Quantum bond vibrations in a C₂₆H₁₆ skeleton with six six-membered rings

In a Su–Schrieffer–Heeger model without Coulomb terms, 26 π electrons in all, each of spin ½, move on 26 carbon atoms, bonded along 1–2–3–4–5–6–7–8–9–10–11–12–13–14–1, 4–13, 6–11, 7–22–21–20–19–8, 9–18–17–16–15–10, 20–26–25–24–23–21. The one-electron matrix h has −t on each of the 31 bonds, and each t is the coordinate of its own untruncated oscillator, with the potential (t − 1)²/κ and the quantum ω. In units of an unstrained bond's hopping, κ = 0.5 and ω = 0.05. Enclose the ground energy E, counted from the free oscillators' zero-point energy.

Bounds are rounded outwards (lower ones down, upper ones up), and both terms of a bond's energy are rounded so as to lower it. The tables' gaps come from the printed numbers.

At t = 1, det(x + h) = (x − 1)(x + 1)(x¹² + 2x¹¹ − 13x¹⁰ − 23x⁹ + 64x⁸ + 92x⁷ − 156x⁶ − 158x⁵ + 197x⁴ + 110x³ − 115x² − 19x + 19)(x¹² − 2x¹¹ − 13x¹⁰ + 23x⁹ + 64x⁸ − 92x⁷ − 156x⁶ + 158x⁵ + 197x⁴ − 110x³ − 115x² + 19x + 19). The occupied Hückel levels are −2.579, −2.287, −2.149, −1.813, −1.644, −1.394, −1.298, −1.213, −1.141, −1.000, −0.763, −0.521, −0.506, which before rounding give −36.614. A Lewis structure that doubles 1–14, 2–3, 4–13, 5–6, 7–22, 8–19, 9–18, 10–15, 11–12, 16–17, 20–26, 21–23, 24–25, at t = 1.5, gives E ≤ −13·2.5 = −32.5.

At any geometry the electrons' energy is at least −tr|X|, with X = h − μ, and tr|X| ≤ tr(A + XA⁻¹X)/2 for every matrix A > 0. That is quadratic in the t's, so H lies above a set of softened harmonic oscillators. For μ = 0 and a diagonal A, each atom adds −A/2. A bond gains −ct², with c the mean of 1/A on its two atoms, and its ground energy is −c/(1 − κc) + (ω/2)(√(1 − κc) − 1).
A = 2, as in McClelland's bound, gives E ≥ −26·1 − 31(0.6667 + 0.0034) = −46.7731. Better, take A = 1.9 on the 16 atoms with two bonds and 2.3 on the ten atoms with three bonds:
nine bonds of type 2–2: c = 10/19, 1 − κc = 14/19, energy −0.7143 − 0.0036
14 bonds of type 2–3: c = 210/437, 1 − κc = 332/437, energy −0.6326 − 0.0033
eight bonds of type 3–3: c = 10/23, 1 − κc = 18/23, energy −0.5556 − 0.0029
So E ≥ −(16·1.9 + 10·2.3)/2 − 9·0.7179 − 14·0.6359 − 8·0.5585 = −46.5317.

From above, relaxing the bonds to t = 1 + κp, with p the bond order, moves the levels to −3.28, −2.95, −2.78, −2.37, −2.14, −1.82, −1.70, −1.56, −1.48, −1.30, −1.02, −0.74, −0.71, at an elastic cost of 5.563. From the unrounded levels, that determinant gives E ≤ −42.159, and mixing in states with one phonon and one electron–hole pair gives E ≤ −42.198 (40 ms). The unrounded levels' HOMO–LUMO gap goes from 1.012 to 1.425. The tables give upper minus lower bound relative to the upper bound's gain over Hückel, here 5.584. The choice A = |X|, with μ at the Fermi level, makes the inequality exact at one geometry. At the relaxed one its diagonal is 1.76, 1.76, 1.70, 2.06, 1.64, 2.01, 2.01, 2.01, 2.01, 2.01, 2.01, 1.64, 2.06, 1.70, 1.73, 1.77, 1.77, 1.73, 1.64, 2.06, 2.06, 1.64, 1.70, 1.76, 1.76, 1.70. The first two rows are worked above, and each later bound is a separate certificate with a full matrix A.
A | E ≥ | gap
a number | −46.7731 | 82%
by number of bonds | −46.5317 | 78%
|X| with every t ≈ 1.30 | −42.361 | 2.9%
|X| at the relaxed geometry | −42.304 | 1.9%
optimized (9 ms) | −42.303 | 1.9%

At the relaxed geometry the comparison potential touches the true one and is convex, so for classical nuclei that geometry is the global minimum (to 10⁻⁶ in energy). The optimized A leaves frequencies of 0.75 to 0.89 times ω. Against the determinant it loses 0.144, 0.38% of that in the potential's minimum and 99.62% in zero-point energy, while the phonon admixture gains 0.039. Uncertified:
bonds | Hückel p | relaxed t | mean t in the lower bound
1–2, 24–25 | 0.60 | 1.29 | 1.29
1–14, 2–3, 23–24, 25–26 | 0.73 | 1.37 | 1.37
3–4, 13–14, 20–26, 21–23 | 0.55 | 1.27 | 1.27
4–5, 12–13, 19–20, 21–22 | 0.57 | 1.28 | 1.28
4–13, 20–21 | 0.50 | 1.26 | 1.26
5–6, 7–22, 8–19, 11–12 | 0.66 | 1.34 | 1.34
6–7, 8–9, 10–11 | 0.41 | 1.19 | 1.19
6–11, 7–8 | 0.51 | 1.25 | 1.25
9–10 | 0.57 | 1.29 | 1.29
9–18, 10–15 | 0.61 | 1.31 | 1.31
15–16, 17–18 | 0.68 | 1.34 | 1.34
16–17 | 0.64 | 1.32 | 1.32

one change | range of relaxed t | E ≥, relaxed A | E ≥, optimized A | E ≤ | gap
ω = 0.03 | as above | −42.246 | −42.246 | −42.182 | 1.1%
ω = 0.3 | as above | −43.023 | −43.005 | −42.362 | 11%
ω = 0.5 | as above | −43.599 | −43.549 | −42.469 | 18%
ω = 1 | as above | −45.038 | −44.857 | −42.682 | 36%
κ = 0.1 | 1.04 to 1.07 | −37.754 | −37.754 | −37.729 | 2.2%
κ = 0.2 | 1.08 to 1.15 | −38.892 | −38.892 | −38.846 | 2.1%
κ = 0.3 | 1.12 to 1.22 | −40.030 | −40.030 | −39.962 | 2.0%
κ = 1.2 | 1.40 to 1.93 | −50.268 | −50.267 | −50.051 | 1.6%
κ = 1.5 | 1.47 to 2.19 | −53.691 | −53.689 | −53.435 | 1.5%